Moments of a positive wave function for a linear rotor in an axial field

(a) A linear rotor has H = L² + V with V = cos²θ, in units of its rotational constant. E₀ is its lowest energy with L_z = 1. Enclose E₀ by the method of Handy and Bessis, with no trial state.
(b) As in (a), with V = 6 cos²θ.
(c) As in (a), with V = 16 cos²θ.

Bounds are rounded outwards (lower ones down, upper ones up). Gaps and percentages come from the rounded numbers as printed.

(a) Writing ψ = f(θ) sin θ e^(iϕ) turns H into −∇² + V on f, where ∇²f = f″ + 3f′ cot θ, with weight sin³θ, and V gains the constant 2. With c = cos θ ∈ [−1, 1] and the constant 2 included, V = c² + 2.

The lowest eigenfunction f is positive, so μₙ = (c²ⁿ, f) are moments of a positive measure; set μ₀ = 1. Moving H onto the test function gives Eμₙ = (Hc²ⁿ, f), which fixes each next moment.

Eμ₀ = 2μ₀ + μ₁ gives μ₁ = E − 2. As c² ≥ 0, μ₁ ≥ 0, that is E ≥ 2. As 1 − c² ≥ 0, μ₀ − μ₁ ≥ 0, that is E ≤ 3.

Eμ₁ = −2μ₀ + 12μ₁ + μ₂ gives μ₂ = E² − 14E + 26. As c²(1 − c²) ≥ 0, μ₁ − μ₂ ≥ 0, that is −E² + 15E − 28 ≥ 0. Its real zeros are near 2.18493 and 12.8. It is negative on [2, 2.184], so E₀ > 2.184. By Cauchy–Schwarz, μ₀μ₂ − μ₁² ≥ 0, that is E ≤ 2.2.

Eμ₂ = −12μ₁ + 30μ₂ + μ₃ gives μ₃ = E³ − 44E² + 458E − 804. By Cauchy–Schwarz with weight c², μ₁μ₃ − μ₂² ≥ 0, that is −9E³ + 149E² − 496E + 466 ≥ 0. Its real zeros are near 1.89, 2.195512 and 12.5. It is negative on [2.184, 2.1955], so E₀ > 2.1955. By Cauchy–Schwarz with weight 1 − c², (μ₀ − μ₁)(μ₂ − μ₃) − (μ₁ − μ₂)² ≥ 0, that is −9E³ + 163E² − 703E + 853 ≥ 0. Its real zeros are near 2.195621, 3.47 and 12.4. It is negative on [2.1957, 2.2], so E₀ < 2.1957.

So 2.195500 ≤ E₀ ≤ 2.195700, a gap of 0.0091% of the height above the bottom of the well. Numerically (uncertified) E₀ ≈ 2.1955484. On the same scale the lower bounds 2.000000, 2.184000 and 2.195500 miss it by 8.9%, 0.53% and 0.0022%, and the upper bounds 3.000000, 2.200000 and 2.195700 by 37%, 0.20% and 0.0069%.

(b) With c = cos θ ∈ [−1, 1] and the constant 2 included, V = 6c² + 2.

Eμ₀ = 2μ₀ + 6μ₁ gives μ₁ = (E − 2)/6. As c² ≥ 0, μ₁ ≥ 0, that is E ≥ 2. As 1 − c² ≥ 0, μ₀ − μ₁ ≥ 0, that is E ≤ 8.

Eμ₁ = −2μ₀ + 12μ₁ + 6μ₂ gives μ₂ = (E² − 14E + 36)/36. As c²(1 − c²) ≥ 0, μ₁ − μ₂ ≥ 0, that is −E² + 20E − 48 ≥ 0. Its real zeros are near 2.7889 and 17.2. It is negative on [2, 2.78], so E₀ > 2.78. By Cauchy–Schwarz, μ₀μ₂ − μ₁² ≥ 0, that is E ≤ 3.2.

Eμ₂ = −12μ₁ + 30μ₂ + 6μ₃ gives μ₃ = (E³ − 44E² + 528E − 1224)/216. By Cauchy–Schwarz with weight c², μ₁μ₃ − μ₂² ≥ 0, that is −3E³ + 58E² − 212E + 192 ≥ 0. Its real zeros are near 1.41, 3.052972 and 14.9. It is negative on [2.78, 3.0529], so E₀ > 3.0529. By Cauchy–Schwarz with weight 1 − c², (μ₀ − μ₁)(μ₂ − μ₃) − (μ₁ − μ₂)² ≥ 0, that is −3E³ + 86E² − 736E + 1536 ≥ 0. Its real zero is near 3.07074. It is negative on [3.071, 3.2], so E₀ < 3.071.

Eμ₃ = −30μ₂ + 56μ₃ + 6μ₄ gives μ₄ = (E⁴ − 100E³ + 3172E² − 33312E + 75024)/1296. By Cauchy–Schwarz with weight c² − c⁴, (μ₁ − μ₂)(μ₃ − μ₄) − (μ₂ − μ₃)² ≥ 0, that is −13E⁵ + 940E⁴ − 23104E³ + 229176E² − 817920E + 940032 ≥ 0. Its real zeros are near 2.55, 3.058729, 14.8, 19.1 and 32.7. It is negative on [3.0529, 3.0587], so E₀ > 3.0587. By Cauchy–Schwarz with weight c⁴, μ₂μ₄ − μ₃² ≥ 0, that is −13E⁵ + 808E⁴ − 16204E³ + 134544E² − 478512E + 601344 ≥ 0. Its real zeros are near 3.059219, 4.28, 7.28, 14.8 and 32.7. It is negative on [3.0593, 3.071], so E₀ < 3.0593.

So 3.05870 ≤ E₀ ≤ 3.05930, a gap of 0.020% of the height above the bottom of the well. Numerically (uncertified) E₀ ≈ 3.058995. On the same scale the lower bounds 2.00000, 2.78000, 3.05290 and 3.05870 miss it by 35%, 9.1%, 0.20% and 0.0096%, and the upper bounds 8.00000, 3.20000, 3.07100 and 3.05930 by 162%, 4.6%, 0.39% and 0.010%.

(c) With c = cos θ ∈ [−1, 1] and the constant 2 included, V = 16c² + 2.

Eμ₀ = 2μ₀ + 16μ₁ gives μ₁ = (E − 2)/16. As c² ≥ 0, μ₁ ≥ 0, that is E ≥ 2. As 1 − c² ≥ 0, μ₀ − μ₁ ≥ 0, that is E ≤ 18.

Eμ₁ = −2μ₀ + 12μ₁ + 16μ₂ gives μ₂ = (E² − 14E + 56)/256. As c²(1 − c²) ≥ 0, μ₁ − μ₂ ≥ 0, that is −E² + 30E − 88 ≥ 0. Its real zeros are near 3.295 and 26.7. It is negative on [2, 3.2], so E₀ > 3.2. By Cauchy–Schwarz, μ₀μ₂ − μ₁² ≥ 0, that is E ≤ 5.2.

Eμ₂ = −12μ₁ + 30μ₂ + 16μ₃ gives μ₃ = (E³ − 44E² + 668E − 2064)/4096. By Cauchy–Schwarz with weight c², μ₁μ₃ − μ₂² ≥ 0, that is −9E³ + 224E² − 916E + 496 ≥ 0. Its real zeros are near 0.639, 4.33226 and 19.9. It is negative on [3.2, 4.332], so E₀ > 4.332. By Cauchy–Schwarz with weight 1 − c², (μ₀ − μ₁)(μ₂ − μ₃) − (μ₁ − μ₂)² ≥ 0, that is −9E³ + 448E² − 6868E + 22768 ≥ 0. Its real zero is near 4.5338. It is negative on [4.54, 5.2], so E₀ < 4.54.

Eμ₃ = −30μ₂ + 56μ₃ + 16μ₄ gives μ₄ = (E⁴ − 100E³ + 3612E² − 46192E + 142464)/65536. By Cauchy–Schwarz with weight c² − c⁴, (μ₁ − μ₂)(μ₃ − μ₄) − (μ₂ − μ₃)² ≥ 0, that is −13E⁵ + 1250E⁴ − 41804E³ + 555416E² − 2494720E + 3340672 ≥ 0. Its real zeros are near 2.43, 4.392342 and 19.5. It is negative on [4.332, 4.3923], so E₀ > 4.3923. By Cauchy–Schwarz with weight c⁴, μ₂μ₄ − μ₃² ≥ 0, that is −13E⁵ + 898E⁴ − 19724E³ + 181784E² − 911872E + 1858944 ≥ 0. Its real zeros are near 4.405772, 19.3 and 36.9. It is negative on [4.4058, 4.54], so E₀ < 4.4058.

So 4.3923 ≤ E₀ ≤ 4.4058, a gap of 0.31% of the height above the bottom of the well. Numerically (uncertified) E₀ ≈ 4.39959. On the same scale the lower bounds 2.0000, 3.2000, 4.3320 and 4.3923 miss it by 55%, 27%, 1.5% and 0.17%, and the upper bounds 18.0000, 5.2000, 4.5400 and 4.4058 by 309%, 18%, 3.2% and 0.14%.